Certified correlations of the spin-(1, ½, 1) Heisenberg comb with two-spin teeth

Each cell n ∈ ℤ has spins aₙ, bₙ and cₙ of lengths 1, ½ and 1 (ħ = 1), and

H = Σₙ [aₙ·aₙ₊₁ + 0.5 (aₙ·bₙ + bₙ·cₙ)].

Bound the mean of O = bₙ·aₙ₊₁, averaged over n, in every ground state, and then other correlations.

Bounds, including those on probabilities, are rounded outwards (lower ones down, upper ones up). Widths and probabilities come from the printed bounds.

The spectrum of O runs from −1 to 0.5. A matrix-product state of bond dimension χ = 48 has energy at most U = −2.0185 per cell. A ground state of H is a trial state for H + tΣₙO, so if that operator's energy is at least L(t), then t⟨O⟩ ≥ L(t) − U.

For t = 1, that operator is the sum of the translates of

K = a₁·a₂ + 0.5 a₁·b₁ + 0.5 b₁·c₁ + b₁·a₂.

The sectors of K begin at −2.6243 for total spin ½, −2.207 for 3/2, −0.636 for 5/2 and 2 for 7/2. The lowest is a root of 32λ³ + 128λ² + 106λ − 25. So ⟨O⟩ ≥ (−2.625 + 2.0185)/1 ≥ −0.607.

Averaged over translations, any state's density matrix on the consecutive sites a₁, b₁, c₁, a₂, b₂, c₂, a₃, b₃ (written a₁…b₃) has equal marginals on its first and last five spins. Minimizing the energy over all such matrices, at round values of t picked with hindsight from the optimization below, gives:

t | L(t) | ⟨O⟩
−5 | −4.472 | ≤ 0.491
−2 | −2.997 | ≤ 0.490
−1 | −2.523 | ≤ 0.505
0.2 | −2.0560 | ≥ −0.188
0.5 | −2.033 | ≥ −0.029
1 | −2.210 | ≥ −0.192

With t optimized for each side, and shown rounded, the interval closes as follows. Each row rests on separate certificates, which are not printed. At infinite t, H drops out, which leaves a bound on O alone, such as an end of its spectrum. Widths are fractions of the operator's spectral range.

best cluster tried of each length, by L(0) | L(0) | best t (lower, upper) | ⟨O⟩ | width | time
a₁…a₂ | −2.586 | 1.13, −∞ | −0.600 to 0.5 | 73% | 0.06 s
a₁…b₂ | −2.561 | 1.202, −∞ | −0.551 to 0.5 | 70% | 0.1 s
a₁…c₂ | −2.561 | 1.202, −∞ | −0.551 to 0.5 | 70% | 0.2 s
a₁…a₃ | −2.117 | 0.4598, −3.0 | −0.028 to 0.490 | 35% | 0.3 s
a₁…b₃ | −2.111 | 0.4495, −2.6 | −0.025 to 0.489 | 34% | 0.9 s

Without any U, a₁…b₃ allows −1 to 0.5; with U = −1.49999 (χ = 1), −0.700 to 0.5; with U = −1.827 (χ = 2), −0.345 to 0.5; with U = −1.986 (χ = 4), −0.092 to 0.497.

The same method bounds other means. The last two columns, from the density matrix that gives L(0) and from the trial state, are uncertified.

operator | spectral range | proved on a₁…b₃ | width | at L(0) | trial state
aₙ·aₙ₊₁ | 3 | −1.500 to −1.273 | 7.6% | −1.434 | −1.347
aₙ·bₙ | 1.5 | −0.740 to −0.038 | 47% | −0.431 | −0.427
bₙ·cₙ | 1.5 | −1 to −0.598 | 27% | −0.923 | −0.916
cₙ·aₙ₊₁ | 3 | −1.231 to 0.196 | 48% | −0.700 | −0.690
(cₙ·aₙ₊₁)² | 3 | 1.147 to 2.311 | 39% | 1.748 | 1.739
aₙ·cₙ | 3 | −0.122 to 0.993 | 37% | 0.724 | 0.723
bₙ·aₙ₊₁ | 1.5 | −0.025 to 0.489 | 34% | 0.318 | 0.312
cₙ·bₙ₊₁ | 1.5 | −0.468 to 0.5 | 65% | 0.369 | 0.302
bₙ·bₙ₊₁ | 1 | −0.361 to 0.172 | 53% | −0.138 | −0.123

These averages over n have consequences. The spins aₙ and aₙ₊₁ are entangled for at least some n, as −1.273 < −1, the limit for separable states. The spins aₙ and bₙ add up to ½ with mean probability 35.8 to 82.7%. The spins bₙ and cₙ are entangled for at least some n, as −0.598 < −0.5. The signs of ⟨cₙ·aₙ₊₁⟩, ⟨aₙ·cₙ⟩, ⟨bₙ·aₙ₊₁⟩, ⟨cₙ·bₙ₊₁⟩ and ⟨bₙ·bₙ₊₁⟩ stay open.